Two-sided bounds on the four lowest ³D levels of Ar¹⁶⁺

Two electrons move in continuous space around a fixed nucleus of charge 18. In atomic units,
H = p₁²/2 + p₂²/2 − 18/r₁ − 18/r₂ + 1/r₁₂.
The ³D sector has L = 2, even parity and antisymmetry in the positions of 1 and 2. Its continuum starts at E∞ = −162, the 1s energy of Ar¹⁷⁺. Enclose its lowest levels E₁ ≤ E₂ ≤ E₃ ≤ E₄, relative to the binding energies Bₖ = E∞ − Eₖ.

Bounds and the final ranges are rounded outwards (lower ends down, upper ends up). Gaps, shortfalls and percentages in the text come from the printed numbers, unless stated otherwise.

Dropping the repulsion. Removing the positive term 1/r₁₂ lowers every level and leaves the hydrogenic energies −162/n₁² − 162/n₂², of which those with both particles above 1s lie in the continuum. So E₁ ≥ −180.000 (1s3d), E₂ ≥ −172.125 (1s4d), E₃ ≥ −168.480 (1s5d), E₄ ≥ −166.500 (1s6d) and E₅ ≥ −165.307 (1s7d). These products are antisymmetrized. The radial functions begin 1s ∝ exp(−18r), 3d ∝ r² exp(−6r), 4d ∝ r²(1 − 1.5r) exp(−4.5r), 5d ∝ r²(1 − 2.4r + 1.23r²) exp(−3.6r) and 6d ∝ r²(1 − 3r + (18/7)r² − (9/14)r³) exp(−3r).

Bazley's projection. Part of the repulsion can be put back: summed over the lowest j of these states, Cauchy–Schwarz gives 1/r₁₂ ≥ Σ |m⟩(D⁻¹)ₘₙ⟨n| with Dₘₙ = ⟨m|r₁₂|n⟩. For 1s3d, 1s4d, 1s5d and 1s6d,
D ≈ [0.590, −0.186, −0.0728, −0.0426; −0.186, 1.17, −0.342, −0.134; −0.0728, −0.342, 1.92, −0.527; −0.0426, −0.134, −0.527, 2.83],
D⁻¹ ≈ [1.83, 0.342, 0.150, 0.0716; 0.342, 0.982, 0.213, 0.0913; 0.150, 0.213, 0.598, 0.124; 0.0716, 0.0913, 0.124, 0.382],
whose diagonal keeps 92%, 88%, 83% and 77% of their mean repulsions 1.99, 1.12, 0.718 and 0.499. Adding such a matrix, unrounded, to the j energies and diagonalizing gives the bounds below, for some of the j tried. States left out keep their energies, and are named in brackets where they set a bound.
j | up to | E₁ ≥ | E₂ ≥ | E₃ ≥ | E₄ ≥ | E₅ ≥
1 | 1s3d | −178.304 | −172.125 (1s4d) | −168.480 (1s5d) | −166.500 (1s6d) | −165.307 (1s7d)
2 | 1s4d | −178.226 | −171.214 | −168.480 (1s5d) | −166.500 (1s6d) | −165.307 (1s7d)
4 | 1s6d | −178.191 | −171.143 | −167.875 | −166.108 | −165.307 (1s7d)
5 | 1s7d | −178.185 | −171.134 | −167.862 | −166.084 | −165.019
6 | 1s8d | −178.181 | −171.129 | −167.855 | −166.075 | −165.002
18 | 1s20d | −178.171 | −171.116 | −167.841 | −166.059 | −164.984

Temple and Lehmann. Take the bound on E₅, rounded down, as ρ = −164.99. No level lies between E₄ and ρ, so (H − E₄)(H + 164.99) ≥ 0. Any ψ with ⟨H⟩ < −164.99 and variance σ² then gives E₄ ≥ ⟨H⟩ − σ²/(−164.99 − ⟨H⟩). Temple's bound uses the fourth Rayleigh–Ritz function, and Lehmann's the function that maximizes the right-hand side, among
ψ = [w₂²P(Ω) + w₁w₂P(Ω − 2) + w₁²P(Ω − 4)] exp(−18r₁ − 2.8r₂) + [w₂²P(Ω − 2) + w₁w₂P(Ω − 3)] exp(−14r₁ − 14r₂) − (1 ↔ 2),
where wⱼ = xⱼ + iyⱼ, and each P(n) is any polynomial of degree n in r₁, r₂, r₁₂ (absent for n < 0). For φ = w₂² exp(−18r₁ − 2.8r₂), with θᵢ the angle at particle i,
Hφ/φ ≈ −165.92 − 9.6/r₂ + 1/r₁₂,
[H, r₁₂]φ/φ ≈ −4/r₁₂ + 18 cos θ₁ + 2.8 cos θ₂ + 2w₁/(w₂r₁₂),
so a factor 1 + 0.5r₁₂ cancels φ's pole at r₁₂ = 0. In ψ the exchange term adds a node there, which changes that factor to 1 + 0.25r₁₂. The table gives the Ritz upper bound, that function's variance, the two lower bounds, and the gap from Lehmann to Ritz.
Ω | terms | Ritz | σ² | Temple | Lehmann | gap/B₄ | seconds
1 | 4 | 42.3 | 93600 | – | – | – | 0.01
2 | 12 | −126.3 | 6080 | – | – | – | 0.04
3 | 28 | −166.0133 | 0.0387 | −166.052 | −166.0196 | 0.0016 | 0.08
4 | 57 | −166.01481 | 5.77e-4 | −166.01538 | −166.01524 | 1.1e-4 | 0.2
5 | 103 | −166.014812 | 1.15e-4 | −166.01493 | −166.014893 | 2.0e-5 | 0.6
6 | 171 | −166.0148124 | 2.02e-5 | −166.014833 | −166.014826 | 3.4e-6 | 2
7 | 265 | −166.01481244 | 4.50e-6 | −166.0148169 | −166.0148153 | 7.1e-7 | 4
Up to Ω = 2 the Ritz value exceeds −164.99, so no lower bound is given. At Ω = 3, by the unrounded values, Lehmann gives up about 8.0e-5 in ⟨H⟩ to cut σ² from 0.0387 to 0.00643. Interval arithmetic certifies −166.0148153 ≤ E₄ ≤ −166.01481244, and the upper bound gives the scale B₄ ≈ 4.015.

A certificate of 11 terms:
ψ = (1 − 2.825r₂ − 0.0005945r₁ + 2.279r₂² + 0.0007365r₁r₂ − 0.5363r₂³ − 0.0002073r₁r₁₂²) w₂² exp(−18r₁ − 2.8r₂) + (0.02898 − 0.1931r₂ − 0.1973r₁ + 0.3005r₁₂) w₂² exp(−14r₁ − 14r₂) − (1 ↔ 2)
has ⟨H⟩ ≈ −166.01340 and σ² ≈ 0.00700. Subtracting 0.00700/1.0234 gives E₄ ≥ −166.0203, which is 0.0014 B₄ short of the upper bound. Refitting without each term in turn, with unrounded coefficients, multiplies the shortfall by 270, 300, 1.0, 320, 1.0, 350, 1.0, 1.2, 1.3, 1.3, 3.3.

Uncertified moments of three trial functions for E₄, where a cusp is the mean logarithmic slope of ψ at contact:
function | Ritz, Ω = 3 | Lehmann, Ω = 3 | Ritz, Ω = 7
⟨r₁⟩ = ⟨r₂⟩ | 1.568 | 1.573 | 1.541
⟨r₁₂⟩ | 3.054 | 3.063 | 3.001
⟨1/r₁₂⟩ | 0.4578 | 0.4521 | 0.4715
cusp in r₁ (Kato's value: −18) | −18.00 | −18.00 | −18.00

Level 3. The lower bound on E₄, rounded down, now serves as ρ = −166.02, with
ψ = [w₂²P(Ω) + w₁w₂P(Ω − 2) + w₁²P(Ω − 4)] exp(−18r₁ − 3.4r₂) + [w₂²P(Ω − 2) + w₁w₂P(Ω − 3)] exp(−14r₁ − 14r₂) − (1 ↔ 2). Its first term has Hφ/φ ≈ −167.78 − 7.8/r₂ + 1/r₁₂.
Ω | terms | Ritz | σ² | Temple | Lehmann | gap/B₃ | seconds
1 | 4 | −11.0 | 8900 | – | – | – | 0.01
2 | 12 | −167.781 | 0.0271 | −167.797 | −167.797 | 0.0028 | 0.04
3 | 28 | −167.781514 | 0.00544 | −167.7847 | −167.7844 | 5.0e-4 | 0.09
4 | 57 | −167.781527 | 7.08e-4 | −167.78193 | −167.78187 | 5.9e-5 | 0.2
5 | 103 | −167.781528 | 1.33e-4 | −167.781604 | −167.781585 | 9.9e-6 | 0.6
6 | 171 | −167.7815287 | 2.50e-5 | −167.781543 | −167.7815383 | 1.7e-6 | 2
7 | 265 | −167.78152878 | 5.94e-6 | −167.7815322 | −167.7815310 | 3.8e-7 | 3
Up to Ω = 1 the Ritz value exceeds −166.02, so no lower bound is given. So −167.7815310 ≤ E₃ ≤ −167.78152878, and the upper bound gives the scale B₃ ≈ 5.782.

A certificate of 10 terms:
ψ = (1 − 2.271r₂ + 0.00411r₁₂ + 1.104r₂² − 0.004024r₁₂² + 0.001109r₁₂³) w₂² exp(−18r₁ − 3.4r₂) + (0.009667 − 0.2248r₂ − 0.09742r₁ + 0.2728r₁₂) w₂² exp(−14r₁ − 14r₂) − (1 ↔ 2)
has ⟨H⟩ ≈ −167.78152 and σ² ≈ 0.00531. Subtracting 0.00531/1.76152 gives E₃ ≥ −167.7846, which is 5.3e-4 B₃ short of the upper bound. Refitted without each term in turn, the shortfall grows by factors of 850, 950, 1.1, 1100, 1.1, 1.2, 1.0, 2.0, 1.1, 4.0.

What mattered for E₃. With the space at Ω = 5 restricted in one way at a time, the unrounded bounds lie this far from the unrounded Ritz value at Ω = 7, in units of B₃:
restriction | terms | Ritz above | Lehmann below
full space | 103 | 2.2e-8 | 9.7e-6
without exp(−14r₁ − 14r₂) | 80 | 3.8e-6 | 6.9e-4
no r₁₂ in P | 46 | 1.2e-5 | 0.0013
even powers of r₁₂ in P | 65 | 1.9e-6 | 5.5e-4
P linear in r₁₂ | 75 | 2.1e-7 | 7.6e-5
P quadratic in r₁₂ | 91 | 3.3e-8 | 1.6e-5
only the factor w₂² | 76 | 1.9e-7 | 3.4e-5
exact cusps for each factor and exponential | 80 | 5.6e-5 | 0.0020

Level 2. The lower bound on E₃, rounded down, now serves as ρ = −167.79, with
ψ = [w₂²P(Ω) + w₁w₂P(Ω − 2) + w₁²P(Ω − 4)] exp(−18r₁ − 5.5r₂) + [w₂²P(Ω − 2) + w₁w₂P(Ω − 3)] exp(−14r₁ − 14r₂) − (1 ↔ 2). Its first term has Hφ/φ ≈ −177.125 − 1.5/r₂ + 1/r₁₂.
Ω | terms | Ritz | σ² | Temple | Lehmann | gap/B₂ | seconds
1 | 4 | −169.3 | 23.6 | −185 | −178.1 | 0.97 | 0.01
2 | 12 | −170.90 | 6.34 | −173.0 | −171.22 | 0.035 | 0.02
3 | 28 | −171.026 | 0.889 | −171.31 | −171.042 | 0.0018 | 0.05
4 | 57 | −171.03374 | 0.0429 | −171.047 | −171.03427 | 5.9e-5 | 0.2
5 | 103 | −171.033982 | 0.00129 | −171.03438 | −171.034013 | 3.4e-6 | 0.4
6 | 171 | −171.0339875 | 4.34e-5 | −171.034001 | −171.0339923 | 5.3e-7 | 1
7 | 265 | −171.0339876 | 5.97e-6 | −171.0339895 | −171.0339888 | 1.3e-7 | 3
At Ω = 2, by the unrounded values, Lehmann gives up about 0.092 in ⟨H⟩ to cut σ² from 6.34 to 1.22. So −171.0339888 ≤ E₂ ≤ −171.0339876, and the upper bound gives the scale B₂ ≈ 9.034.

A certificate of 9 terms:
ψ = (1 − 0.51r₂ − 0.24r₁r₂ + 0.23r₁r₁₂ − 1.9r₂³ + 0.16r₁r₂² − 0.15r₁r₁₂²) w₂² exp(−18r₁ − 5.5r₂) + (−0.042 + 0.19r₁₂) w₂² exp(−14r₁ − 14r₂) − (1 ↔ 2)
has ⟨H⟩ ≈ −170.9971 and σ² ≈ 0.153. Subtracting 0.153/3.2071 gives E₂ ≥ −171.045, which is 0.0012 B₂ short of the upper bound. Refitted without each term in turn, the shortfall grows by factors of 150, 10, 1.3, 1.3, 700, 1.3, 1.2, 1.5, 1.7.

Lehmann's bound on E₂ at Ω = 5, with other proved values of ρ, each rounded down, and its shortfall from the upper bound −171.0339876:
level that ρ bounds, and how | ρ | E₂ ≥ | shortfall/B₂
E₃, no repulsion | −168.48 | −171.034045 | 6.4e-6
E₃, Bazley, j = 18 | −167.85 | −171.034019 | 3.5e-6
E₃, as above | −167.79 | −171.034013 | 2.8e-6
Lehmann's method can also skip a level. Bazley gives E₄ ≥ −166.06, and if (H − E)(H + 166.06) is negative on a two-dimensional space, then two levels lie in between, so E₂ > E. At Ω = 5 that gives E₂ ≥ −171.034009, and cuts the shortfall from 2.8e-6 to 2.4e-6 B₂.

Level 1. The lower bound on E₂, rounded down, now serves as ρ = −171.04, with
ψ = [w₂²P(Ω) + w₁w₂P(Ω − 2) + w₁²P(Ω − 4)] exp(−18r₁ − 7.4r₂) + [w₂²P(Ω − 2) + w₁w₂P(Ω − 3)] exp(−18r₁ − 18r₂) − (1 ↔ 2). Its first term has Hφ/φ ≈ −189.38 + 4.2/r₂ + 1/r₁₂.
Ω | terms | Ritz | σ² | Temple | Lehmann | gap/B₁ | seconds
0 | 1 | −176.5 | 32.4 | −182.5 | −182.5 | 0.37 | 0.01
1 | 4 | −177.938 | 4.05 | −178.53 | −178.18 | 0.015 | 0.01
2 | 12 | −178.0554 | 0.416 | −178.115 | −178.0647 | 5.8e-4 | 0.03
3 | 28 | −178.060568 | 0.0178 | −178.0632 | −178.06103 | 2.9e-5 | 0.06
4 | 57 | −178.060693 | 7.58e-4 | −178.06081 | −178.060740 | 2.9e-6 | 0.2
5 | 103 | −178.06069585 | 6.30e-5 | −178.0607049 | −178.0607021 | 3.9e-7 | 0.5
6 | 171 | −178.06069592 | 7.18e-6 | −178.0606970 | −178.06069671 | 4.9e-8 | 1
So −178.06069671 ≤ E₁ ≤ −178.06069592, and the upper bound gives the scale B₁ ≈ 16.06.

A certificate of 8 terms:
ψ = (1 + 2.4r₂ + 0.11r₁₂ − 0.36r₁r₂ + 0.36r₁r₁₂ − 0.076r₁₂² + 2.6r₂³) w₂² exp(−18r₁ − 7.4r₂) + (0.13) w₂² exp(−18r₁ − 18r₂) − (1 ↔ 2)
has ⟨H⟩ ≈ −178.06007 and σ² ≈ 0.0211. Subtracting 0.0211/7.02007 gives E₁ ≥ −178.0631, which is 1.5e-4 B₁ short of the upper bound. Refitted without each term in turn, the shortfall grows by factors of 300, 110, 3.1, 2.2, 2.2, 2.0, 31, 2.7.

Where the slack in E₁ is. By quadrature, each range of the larger distance holds these shares of the Ritz function's probability and variance:
max(r₁, r₂) | probability at Ω = 5 | σ² at Ω = 2 | σ² at Ω = 5
below 0.03 | < 0.1% | 0.3% | 0.4%
0.03 to 0.1 | < 0.1% | 37.0% | 9.7%
0.1 to 0.6 | 52.1% | 48.8% | 81.4%
0.6 to 2 | 47.9% | 13.9% | 8.2%
above 2 | < 0.1% | < 0.1% | 0.3%

Larger spaces. Extra terms can go into a higher degree, or into tighter exponentials. With each ρ unchanged:
level | added to ψ | Ω | terms | Ritz | Lehmann | gap/Bₖ | seconds
E₁ | none | 9 | 550 | −178.0606959246 | −178.0606959319 | 4.5e-10 | 40
E₁ | [w₂²P(Ω − 3) + w₁w₂P(Ω − 4)] exp(−54r₁ − 54r₂) | 8 | 459 | −178.060695924 | −178.060695936 | 7.5e-10 | 30
E₁ | [w₂²P(Ω − 3) + w₁w₂P(Ω − 4)] exp(−54r₁ − 54r₂) + [w₂²P(Ω − 4) + w₁w₂P(Ω − 5)] exp(−160r₁ − 160r₂) | 9 | 725 | −178.0606959246 | −178.0606959261 | 9.3e-11 | 100
E₂ | none | 9 | 550 | −171.03398762 | −171.03398776 | 1.5e-8 | 30
E₂ | [w₂²P(Ω − 3) + w₁w₂P(Ω − 4)] exp(−42r₁ − 42r₂) | 8 | 459 | −171.033987623 | −171.033987692 | 7.6e-9 | 20
E₂ | [w₂²P(Ω − 3) + w₁w₂P(Ω − 4)] exp(−42r₁ − 42r₂) + [w₂²P(Ω − 4) + w₁w₂P(Ω − 5)] exp(−130r₁ − 130r₂) | 9 | 725 | −171.0339876240 | −171.0339876335 | 1.1e-9 | 60
E₃ | none | 9 | 550 | −167.78152878 | −167.78152902 | 4.2e-8 | 50
E₃ | [w₂²P(Ω − 3) + w₁w₂P(Ω − 4)] exp(−42r₁ − 42r₂) | 8 | 459 | −167.78152878 | −167.78152893 | 2.6e-8 | 40
E₃ | [w₂²P(Ω − 3) + w₁w₂P(Ω − 4)] exp(−42r₁ − 42r₂) + [w₂²P(Ω − 4) + w₁w₂P(Ω − 5)] exp(−130r₁ − 130r₂) | 9 | 725 | −167.781528786 | −167.781528806 | 3.5e-9 | 100
E₄ | none | 9 | 550 | −166.01481244 | −166.01481273 | 7.2e-8 | 30
E₄ | [w₂²P(Ω − 3) + w₁w₂P(Ω − 4)] exp(−42r₁ − 42r₂) | 8 | 459 | −166.01481244 | −166.01481262 | 4.5e-8 | 20
E₄ | [w₂²P(Ω − 3) + w₁w₂P(Ω − 4)] exp(−42r₁ − 42r₂) + [w₂²P(Ω − 4) + w₁w₂P(Ω − 5)] exp(−130r₁ − 130r₂) | 9 | 725 | −166.014812443 | −166.014812468 | 6.2e-9 | 60
Each level's first gap divided by its second is 0.60 for E₁, 2.0 for E₂, 1.6 for E₃ and 1.6 for E₄. The best bounds are −178.0606959261 ≤ E₁ ≤ −178.0606959246, −171.0339876335 ≤ E₂ ≤ −171.0339876240, −167.781528806 ≤ E₃ ≤ −167.781528786 and −166.014812468 ≤ E₄ ≤ −166.014812443.

Bazley's slack. At j = 18, with an eigenvector of about 0.998 1s3d − 0.052 1s4d − 0.016 1s5d − 0.0081 1s6d + …, the bound E₁ ≥ −178.171 falls short of the best upper bound by 0.0069 B₁. By the unrounded bounds, adding the single state 2s3d recovers 0.22% of the shortfall, 2p3p 2.4% and 3s3d 0.015%. These gains needn't add, and these states together recover 2.5%.

What follows. Far out, the outer electron feels −17/r, so B = 144.5/ν² defines an effective quantum number ν. One unit of energy is about 27.211 eV, and the approximate values come from the lower ends. The last 3 columns show how far each lower bound falls short of the best upper one, divided by that level's scale.
k | Bₖ | ≈ Bₖ in eV | ν | no repulsion | Bazley | Lehmann
1 | 16.0606959246 to 16.0606959261 | 437 | 2.99951 to 2.99952 | 0.12 | 0.0069 | 9.3e-11
2 | 9.0339876240 to 9.0339876335 | 246 | 3.99939 to 3.99940 | 0.12 | 0.0091 | 1.1e-9
3 | 5.781528786 to 5.781528806 | 157 | 4.99933 to 4.99934 | 0.12 | 0.010 | 3.5e-9
4 | 4.014812443 to 4.014812468 | 109 | 5.99930 to 5.99931 | 0.12 | 0.011 | 6.2e-9
A separate calculation by the same method puts the ¹S ground state between −312.9071860767 and −312.9071860766, so in this nonrelativistic model E₁ lies 134.8464901505 to 134.8464901521 above it, or about 3669 eV.